A sum of squares for an Ising model with transverse fields on some sites on two triangles that share a side

Each site has a spin ½ with Pauli matrices X, Y, Z, and a string is a product of these. Enclose the lowest eigenvalue E₀ of
  (a) H = 4Z₁Z₂ + 4Z₁Z₃ + 2Z₂Z₃ + 4Z₂Z₄ + 4Z₃Z₄ − X₁ − 3X₂ − 4X₄
  (b) H = −4Z₁Z₂ − 4Z₁Z₃ − 2Z₂Z₃ − 4Z₂Z₄ − 4Z₃Z₄ − 2X₁ − X₂
  (c) H = −Z₁Z₂ − Z₁Z₃ − Z₂Z₃ − Z₂Z₄ − Z₃Z₄ − X₃

Bounds are rounded outwards (lower ones down, upper ones up). Unless stated otherwise, percentages come from the rounded numbers as printed.

(a) Giving each term its own lowest eigenvalue, E₀ ≥ −26. The aim is to write the energy as a constant plus squares A†A, whose means cannot be negative. In A†A, two strings with real coefficients leave a cross term only if they commute, and a relative factor i reverses that. Take
  A₁ = 5 − 6Z₂Z₃ + 3iY₂Z₃
    A₁†A₁ = 70 − 60Z₂Z₃ − 36X₂
  A₂ = 8 + 4Z₂Z₄ + 4Z₃Z₄ − 4X₄ + iY₁Z₂ − 2iZ₁Y₂ − iY₁Z₃
    A₂†A₂ = 118 + 64Z₂Z₄ + 64Z₃Z₄ − 64X₄ + 30Z₂Z₃ − 16Z₁X₂Z₄ − 4X₁X₂
  A₃ = 9 + 4Z₁Z₂ + 4Z₁Z₃ − X₁ − 2X₂ + 2iY₂Z₃ + 2iY₂Z₄
    A₃†A₃ = 126 + 72Z₁Z₂ + 72Z₁Z₃ − 18X₁ − 36X₂ + 40Z₂Z₃ + 16Z₁X₂Z₄ + 4X₁X₂ + 8Z₂Z₄ + 8Z₃Z₄
Let W = A₁†A₁ + 2A₂†A₂ + 2A₃†A₃, and compare it with the energy term by term:
operator | coefficient in W | in 36H
Z₁Z₂ | 2·72 = 144 | 144
Z₁Z₃ | 2·72 = 144 | 144
Z₂Z₃ | −60 + 2·30 + 2·40 = 80 | 72
Z₂Z₄ | 2·64 + 2·8 = 144 | 144
Z₃Z₄ | 2·64 + 2·8 = 144 | 144
X₁ | 2·(−18) = −36 | −36
X₂ | −36 + 2·(−36) = −108 | −108
X₄ | 2·(−64) = −128 | −144
Z₁X₂Z₄ | 2·(−16) + 2·16 = 0 | 0
X₁X₂ | 2·(−4) + 2·4 = 0 | 0
1 | 70 + 2·118 + 2·126 = 558 | 0
So 36H = W − 558 − 8Z₂Z₃ − 16X₄. As ⟨W⟩ ≥ 0 and no string's mean exceeds 1 in size, E₀ ≥ (−558 − 8 − 16)/36 = −97/6 ≥ −16.1667.

For an upper bound, take these blocks side by side (unnormalized, with Z = 1 on ↑):
  |↑↓⟩ on sites 1 and 3, with ⟨X₁⟩ = 0, ⟨Z₁⟩ = 1, ⟨Z₃⟩ = ⟨Z₁Z₃⟩ = −1
  2|↑↑⟩ + |↑↓⟩ + 7|↓↑⟩ + 2|↓↓⟩ on sites 2 and 4, with ⟨X₂⟩ = ⟨X₄⟩ = 16/29, ⟨Z₂⟩ = −24/29, ⟨Z₄⟩ = 24/29, ⟨Z₂Z₄⟩ = −21/29
A term's mean is the product of its parts' means in the blocks. This gives ⟨H⟩ = 4·(−24/29) + 4·(−1) + 2·(−24/29)·(−1) + 4·(−21/29) + 4·(−1)·(24/29) − 3·(16/29) − 4·(16/29) = −456/29 ≤ −15.7241.

Hence −16.1667 ≤ E₀ ≤ −15.7241, a gap of 2.8% of the trial energy's depth below the spectrum's mean (at 0). Numerically (uncertified) E₀ ≈ −15.8279, so the lower bound has 77% of the slack. Of the unrounded lower bound's slack in the ground state, in shares rounded to add up, the squares in turn hold 5%, 10%, 9%, and the leftover terms 76%.

(b) Term by term, E₀ ≥ −21. Take
  A₁ = X₂ + iY₂Z₃
    A₁†A₁ = 2 − 2Z₂Z₃
  A₂ = 4Z₁ − 2Z₂ − 2Z₃ − iY₁
    A₂†A₂ = 25 − 16Z₁Z₂ − 16Z₁Z₃ − 8X₁ + 8Z₂Z₃
  A₃ = 4Z₂ − 4Z₄ − iY₂
    A₃†A₃ = 33 − 32Z₂Z₄ − 8X₂
Let W = 16A₁†A₁ + 2A₂†A₂ + A₃†A₃:
operator | in W | in 8H
Z₁Z₂ | 2·(−16) = −32 | −32
Z₁Z₃ | 2·(−16) = −32 | −32
Z₂Z₃ | 16·(−2) + 2·8 = −16 | −16
Z₂Z₄ | −32 | −32
Z₃Z₄ | 0 | −32
X₁ | 2·(−8) = −16 | −16
X₂ | −8 | −8
1 | 16·2 + 2·25 + 33 = 115 | 0
So 8H = W − 115 − 32Z₃Z₄. Thus E₀ ≥ (−115 − 32)/8 = −147/8 = −18.375.

For an upper bound, take these blocks side by side:
  7|↑↑⟩ + |↓↑⟩ on sites 1 and 3, with ⟨X₁⟩ = 7/25, ⟨Z₁⟩ = ⟨Z₁Z₃⟩ = 24/25, ⟨Z₃⟩ = 1
  |↑↑⟩ on sites 2 and 4, with ⟨X₂⟩ = 0, ⟨Z₂⟩ = ⟨Z₄⟩ = ⟨Z₂Z₄⟩ = 1
This gives ⟨H⟩ = −4·(24/25) − 4·(24/25) − 2 − 4 − 4 − 2·(7/25) = −18.24.

Hence −18.375 ≤ E₀ ≤ −18.24, a gap of 0.74% of the trial energy's depth below the spectrum's mean (at 0). Numerically E₀ ≈ −18.2972, so the lower bound has 58% of the slack. The squares hold 27%, 16%, 57%, and the leftover terms 0%.

(c) Term by term, E₀ ≥ −6. H is unchanged by the site permutation (1 4). Average the ground state over the group that this generates, and write ≃ between operators that then have equal means. Then H ≃ −2Z₁Z₂ − 2Z₁Z₃ − Z₂Z₃ − X₃. Take
  A₁ = 3 − 3Z₂Z₃ − X₃
    A₁² = 19 − 18Z₂Z₃ − 6X₃
  A₂ = 3Z₃Z₄ − iY₃Z₄ − 3Z₁Z₄
    A₂†A₂ = 19 − 6X₃ − 18Z₁Z₃
Let W = A₁² + 2A₂†A₂:
operator | in W | in 18H
Z₁Z₂ | 0 | −36
Z₁Z₃ | 2·(−18) = −36 | −36
Z₂Z₃ | −18 | −18
X₃ | −6 + 2·(−6) = −18 | −18
1 | 19 + 2·19 = 57 | 0
So 18H ≃ W − 57 − 36Z₁Z₂. Thus E₀ ≥ (−57 − 36)/18 = −31/6 ≥ −5.1667.

For an upper bound, take these blocks side by side:
  |↑↑⟩ on sites 1 and 2, with ⟨Z₁⟩ = ⟨Z₂⟩ = ⟨Z₁Z₂⟩ = 1
  6|↑↑⟩ + |↓↑⟩ on sites 3 and 4, with ⟨X₃⟩ = 12/37, ⟨Z₃⟩ = ⟨Z₃Z₄⟩ = 35/37, ⟨Z₄⟩ = 1
This gives ⟨H⟩ = −1 − 35/37 − 35/37 − 1 − 35/37 − 12/37 = −191/37 ≤ −5.1621.

Hence −5.1667 ≤ E₀ ≤ −5.1621, a gap of 0.089% of the trial energy's depth below the spectrum's mean (at 0). Numerically E₀ ≈ −5.16228, so the lower bound has 96% of the slack. The squares hold 33%, 67%, and the leftover terms 0%.